Weighted Anderson clusters for the spin-½ Heisenberg J₁–J₃ chain

Each site n ∈ ℤ has a spin Sₙ of length ½ (ħ = 1), and

H = Σₙ [Sₙ·Sₙ₊₁ + 0.5 Sₙ·Sₙ₊₃].

Bound the ground-state energy per site, e, by sharing each coupling among its copies in a finite cluster, equally and then optimally.

Gaps and percentage ranges come from the printed, rounded bounds, and the ranges are rounded outwards (lower ends down, upper ends up).

If the translates of K add up to H, then e is at least K's lowest level. All bounds are verified and rounded outwards. On S₁…S₄, equal shares give

K = (1/3) (S₁·S₂ + S₂·S₃ + S₃·S₄) + (1/2) S₁·S₄.

For total spin 0, with S₁ + S₂ of length 0 or 1, the matrix is [[−1/2, 5√3/24], [5√3/24, −1/4]]. The sectors of K begin at −(9 + 2√21)/24 ≈ −0.757 for total spin 0 (2 multiplets), −0.395 for 1 (3) and 0.375 for 2 (1). So e ≥ −0.757.

On S₁…S₇, equal shares give

K = (1/6) (S₁·S₂ + S₂·S₃ + S₃·S₄ + S₄·S₅ + S₅·S₆ + S₆·S₇) + (1/8) (S₁·S₄ + S₂·S₅ + S₃·S₆ + S₄·S₇).

The sectors of K begin at −0.5931 for total spin ½ (14 multiplets), −0.399 for 3/2 (14), −0.085 for 5/2 (6) and 0.375 for 7/2 (1). So e ≥ −0.594.

The lowest multiplet has ⟨S₁·S₂⟩ = −0.49, ⟨S₂·S₃⟩ = −0.40, ⟨S₃·S₄⟩ = −0.39, ⟨S₄·S₅⟩ = −0.39, ⟨S₅·S₆⟩ = −0.40 and ⟨S₆·S₇⟩ = −0.49; ⟨S₁·S₄⟩ = −0.338, ⟨S₂·S₅⟩ = −0.321, ⟨S₃·S₆⟩ = −0.321 and ⟨S₄·S₇⟩ = −0.338. To first order, moving part of a positive coupling to a copy with a higher mean raises the level, though the joint optimum need not follow this for every copy. Optimizing and rounding gives

K = 0.02 S₁·S₂ + 0.08 S₂·S₃ + 0.4 S₃·S₄ + 0.4 S₄·S₅ + 0.08 S₅·S₆ + 0.02 S₆·S₇ + 0.24 S₁·S₄ + 0.01 S₂·S₅ + 0.01 S₃·S₆ + 0.24 S₄·S₇.

The sectors of K begin at −0.580 for total spin ½, −0.530 for 3/2, −0.446 for 5/2 and 0.375 for 7/2. So e ≥ −0.580.

Matrix-product states of bond dimension χ give e ≤ −0.495 (χ = 2), −0.536 (χ = 4), −0.542 (χ = 8), −0.543 (χ = 16) and −0.544 (χ = 32 to 48). For 10 of the 11 clusters tried, picked by their results, the table has the lower bound with equal shares, that level's total spin, and the bound with optimized shares. A gap is the distance to −0.544 as a fraction of |e| ≈ 0.544.

cluster | states | equal shares | total spin | gap | optimized | gap | time
S₁…S₄ | 16 | −0.757 | 0 | 39% | −0.75 | 38% | 0.01 s
S₁…S₅ | 32 | −0.625 | ½ | 15% | −0.625 | 15% | 0.01 s
S₁…S₆ | 64 | −0.641 | 0 | 18% | −0.625 | 15% | 0.01 s
S₁…S₇ | 128 | −0.594 | ½ | 9.2% | −0.580 | 6.6% | 0.02 s
S₁…S₈ | 256 | −0.606 | 0 | 11% | −0.580 | 6.6% | 0.1 s
S₁…S₉ | 512 | −0.581 | ½ | 6.8% | −0.568 | 4.4% | 0.2 s
S₁…S₁₀ | 1024 | −0.590 | 0 | 8.5% | −0.567 | 4.2% | 0.7 s
S₁…S₁₁ | 2048 | −0.574 | ½ | 5.5% | −0.560 | 2.9% | 1 s
S₁…S₁₂ | 4096 | −0.581 | 0 | 6.8% | −0.560 | 2.9% | 6 s
S₁…S₁₃ | 8192 | −0.570 | ½ | 4.8% | −0.556 | 2.2% | 6 s

So −0.556 ≤ e ≤ −0.544. The lower bound comes from the row S₁…S₁₃, whose shares are listed below. Optimized, S₁…S₉ already beats the −0.570 of 13 spins with equal shares. On S₁…S₁₁ optimizing gains 0.014. With the rest kept equal, reweighting Sₙ·Sₙ₊₁ alone recovers 85% of the unrounded gain; Sₙ·Sₙ₊₃ alone, 15%.

On S₁…S₁₃, the rounded shares below, listed from left to right, prove e ≥ −0.556. At the optimum, some state of the lowest level gives all copies of a term one mean. The means are uncertified.

term | copies' means at equal shares | new shares | common mean at the optimum | trial state
Sₙ·Sₙ₊₁ | −0.53, −0.40, −0.44, −0.38, −0.42, −0.40, −0.40, −0.42, −0.38, −0.44, −0.40, −0.53 | 0.01, 0.02, 0.07, 0.11, 0.14, 0.15, 0.15, 0.14, 0.11, 0.07, 0.02, 0.01 | −0.421 | −0.418
Sₙ·Sₙ₊₃ | −0.33, −0.26, −0.29, −0.26, −0.27, −0.27, −0.26, −0.29, −0.26, −0.33 | 0.03, 0.04, 0.04, 0.07, 0.07, 0.07, 0.07, 0.04, 0.04, 0.03 | −0.269 | −0.253

The classical energy is −0.375, so fluctuations deepen it by 45.0 to 48.3%. Linear spin-wave theory gives −0.5245, above [−0.556, −0.544].

With coupling J on Sₙ·Sₙ₊₃, the cluster S₁…S₇ has these rounded best shares. The upper bounds use χ ≤ 16.

J | equal-share bound | shares of Sₙ·Sₙ₊₁ | Sₙ·Sₙ₊₃ | e ≥ | e ≤
0.25 | −0.522 | 0.04, 0.12, 0.34, 0.34, 0.12, 0.04 | 0.12, 0.005, 0.005, 0.12 | −0.512 | −0.487
0.75 | −0.686 | 0, 0.05, 0.45, 0.45, 0.05, 0 | 0.35, 0.025, 0.025, 0.35 | −0.662 | −0.612
1 | −0.795 | 0, 0, 0.5, 0.5, 0, 0 | 0.5, 0, 0, 0.5 | −0.75 | −0.689
1.5 | −1.050 | 0, 0, 0.5, 0.5, 0, 0 | 0.75, 0, 0, 0.75 | −0.953 | −0.863